Kerr modes with pair hopping on an open chain of four sites

The a are boson annihilation operators, with no limit on the numbers n = a†a. Enclose the lowest eigenvalue E₀ of
  (a) H = −4a₁†a₁ + a₂†a₂ + a₃†a₃ − 4a₄†a₄ + 4a₁†²a₁² + 3a₂†²a₂² + 3a₃†²a₃² + 4a₄†²a₄² − (6a₁ + 12a₂ + 12a₃ + 6a₄ + a₂†²a₁² + a₃†²a₂² + a₄†²a₃² + h.c.)
  (b) H = 4a₁†a₁ + 4a₂†a₂ + 4a₃†a₃ + 4a₄†a₄ + 6a₁†²a₁² + 6a₂†²a₂² + 6a₃†²a₃² + 6a₄†²a₄² − (12a₁ + 12a₂ + 12a₃ + 12a₄ + 2a₂†²a₁² + a₃†²a₂² + 2a₄†²a₃² + h.c.)
  (c) H = −8a₁†a₁ − 8a₂†a₂ − 8a₃†a₃ − 8a₄†a₄ + 3a₁†²a₁² + 3a₂†²a₂² + 3a₃†²a₃² + 3a₄†²a₄² − (8a₁ + 12a₂ + 12a₃ + 8a₄ + a₂†²a₁² + a₃†²a₂² + a₄†²a₃² + h.c.)
  (d) H = −4a₁†a₁ − 8a₂†a₂ − 8a₃†a₃ − 4a₄†a₄ + 3a₁†²a₁² + 3a₂†²a₂² + 3a₃†²a₃² + 3a₄†²a₄² − (3a₂ + 3a₃ + a₂†²a₁² + a₃†²a₂² + a₄†²a₃² + h.c.)

Bounds are rounded outwards (lower ones down, upper ones up). Percentages come from the rounded numbers as printed.

(a) With |A|² = A†A, put each term that changes the n's into a square:
  (1/2)|2a₁² − a₂²|² = 2a₁†²a₁² + (1/2)a₂†²a₂² − (a₂†²a₁² + h.c.)
  |a₂² − a₃²|² = a₂†²a₂² + a₃†²a₃² − (a₃†²a₂² + h.c.)
  (1/2)|a₃² − 2a₄²|² = (1/2)a₃†²a₃² + 2a₄†²a₄² − (a₄†²a₃² + h.c.)
  |−3 + 2a₁|² = 9 + 4a₁†a₁ − (6a₁ + h.c.)
  (4/5)|−5 + 3a₂|² = 20 + (36/5)a₂†a₂ − (12a₂ + h.c.)
  (4/5)|−5 + 3a₃|² = 20 + (36/5)a₃†a₃ − (12a₃ + h.c.)
  |−3 + 2a₄|² = 9 + 4a₄†a₄ − (6a₄ + h.c.)
Since a†²a² = n(n − 1), what is left is −58 and a function of each whole number n:
  2n₁(n₁ − 1) − 8n₁ ≥ −12, at n₁ = 2
  (3/2)n₂(n₂ − 1) − (31/5)n₂ ≥ −48/5, at n₂ = 3
  (3/2)n₃(n₃ − 1) − (31/5)n₃ ≥ −48/5, at n₃ = 3
  2n₄(n₄ − 1) − 8n₄ ≥ −12, at n₄ = 2
The squares are nonnegative, so adding all this gives E₀ ≥ −506/5 = −101.2.

For an upper bound, take coherent states with α = (1.4, 1.6, 1.6, 1.4), which replace each a and a† by its α. Then ⟨H⟩ = −4·1.96 + 2.56 + 2.56 − 4·1.96 + 4·3.8416 + 3·6.5536 + 3·6.5536 + 4·3.8416 − 12·1.4 − 24·1.6 − 24·1.6 − 12·1.4 − 2·5.0176 − 2·6.5536 − 2·5.0176 = −84.0832.

Hence −101.2 ≤ E₀ ≤ −84.0832, a gap of 20% of the trial energy's depth below the vacuum (at 0).

(b) Take
  2|a₁² − a₂²|² = 2a₁†²a₁² + 2a₂†²a₂² − (2a₂†²a₁² + h.c.)
  |a₂² − a₃²|² = a₂†²a₂² + a₃†²a₃² − (a₃†²a₂² + h.c.)
  2|a₃² − a₄²|² = 2a₃†²a₃² + 2a₄†²a₄² − (2a₄†²a₃² + h.c.)
  12|−1 + a₁|² = 12 + 12a₁†a₁ − (12a₁ + h.c.)
  (3/5)|−5 + 4a₂|² = 15 + (48/5)a₂†a₂ − (12a₂ + h.c.)
  (3/5)|−5 + 4a₃|² = 15 + (48/5)a₃†a₃ − (12a₃ + h.c.)
  12|−1 + a₄|² = 12 + 12a₄†a₄ − (12a₄ + h.c.)
What is left is −54 and
  4n₁(n₁ − 1) − 8n₁ ≥ −8, at n₁ = 1
  3n₂(n₂ − 1) − (28/5)n₂ ≥ −28/5, at n₂ = 1
  3n₃(n₃ − 1) − (28/5)n₃ ≥ −28/5, at n₃ = 1
  4n₄(n₄ − 1) − 8n₄ ≥ −8, at n₄ = 1
So E₀ ≥ −406/5 = −81.2.

For an upper bound, take coherent states with α = (1, 1, 1, 1). Then ⟨H⟩ = 4 + 4 + 4 + 4 + 6 + 6 + 6 + 6 − 24 − 24 − 24 − 24 − 4 − 2 − 4 = −66.

Hence −81.2 ≤ E₀ ≤ −66, a gap of 23% of the trial energy's depth below the vacuum (at 0).

(c) Take
  (1/6)|3a₁² − 2a₂²|² = (3/2)a₁†²a₁² + (2/3)a₂†²a₂² − (a₂†²a₁² + h.c.)
  |a₂² − a₃²|² = a₂†²a₂² + a₃†²a₃² − (a₃†²a₂² + h.c.)
  (1/6)|2a₃² − 3a₄²|² = (2/3)a₃†²a₃² + (3/2)a₄†²a₄² − (a₄†²a₃² + h.c.)
  4|−2 + a₁|² = 16 + 4a₁†a₁ − (8a₁ + h.c.)
  (6/5)|−5 + 2a₂|² = 30 + (24/5)a₂†a₂ − (12a₂ + h.c.)
  (6/5)|−5 + 2a₃|² = 30 + (24/5)a₃†a₃ − (12a₃ + h.c.)
  4|−2 + a₄|² = 16 + 4a₄†a₄ − (8a₄ + h.c.)
What is left is −92 and
  (3/2)n₁(n₁ − 1) − 12n₁ ≥ −30, at n₁ = 4
  (4/3)n₂(n₂ − 1) − (64/5)n₂ ≥ −112/3, at n₂ = 5
  (4/3)n₃(n₃ − 1) − (64/5)n₃ ≥ −112/3, at n₃ = 5
  (3/2)n₄(n₄ − 1) − 12n₄ ≥ −30, at n₄ = 4
So E₀ ≥ −680/3 ≥ −226.6667.

For an upper bound, take coherent states with α = (2, 2.2, 2.2, 2). Then ⟨H⟩ = −8·4 − 8·4.84 − 8·4.84 − 8·4 + 3·16 + 3·23.4256 + 3·23.4256 + 3·16 − 16·2 − 24·2.2 − 24·2.2 − 16·2 − 2·19.36 − 2·23.4256 − 2·19.36 = −198.7776.

Hence −226.6667 ≤ E₀ ≤ −198.7776, a gap of 14% of the trial energy's depth below the vacuum (at 0).

(d) Take
  (1/2)|2a₁² − a₂²|² = 2a₁†²a₁² + (1/2)a₂†²a₂² − (a₂†²a₁² + h.c.)
  |a₂² − a₃²|² = a₂†²a₂² + a₃†²a₃² − (a₃†²a₂² + h.c.)
  (1/2)|a₃² − 2a₄²|² = (1/2)a₃†²a₃² + 2a₄†²a₄² − (a₄†²a₃² + h.c.)
  (3/2)|−2 + a₂|² = 6 + (3/2)a₂†a₂ − (3a₂ + h.c.)
  (3/2)|−2 + a₃|² = 6 + (3/2)a₃†a₃ − (3a₃ + h.c.)
What is left is −12 and
  n₁(n₁ − 1) − 4n₁ ≥ −6, at n₁ = 2
  (3/2)n₂(n₂ − 1) − (19/2)n₂ ≥ −20, at n₂ = 4
  (3/2)n₃(n₃ − 1) − (19/2)n₃ ≥ −20, at n₃ = 4
  n₄(n₄ − 1) − 4n₄ ≥ −6, at n₄ = 2
So E₀ ≥ −64.

For an upper bound, take coherent states with α = (1.4, 1.8, 1.8, 1.4). Then ⟨H⟩ = −4·1.96 − 8·3.24 − 8·3.24 − 4·1.96 + 3·3.8416 + 3·10.4976 + 3·10.4976 + 3·3.8416 − 6·1.8 − 6·1.8 − 2·6.3504 − 2·10.4976 − 2·6.3504 = −49.4816.

Hence −64 ≤ E₀ ≤ −49.4816, a gap of 29% of the trial energy's depth below the vacuum (at 0).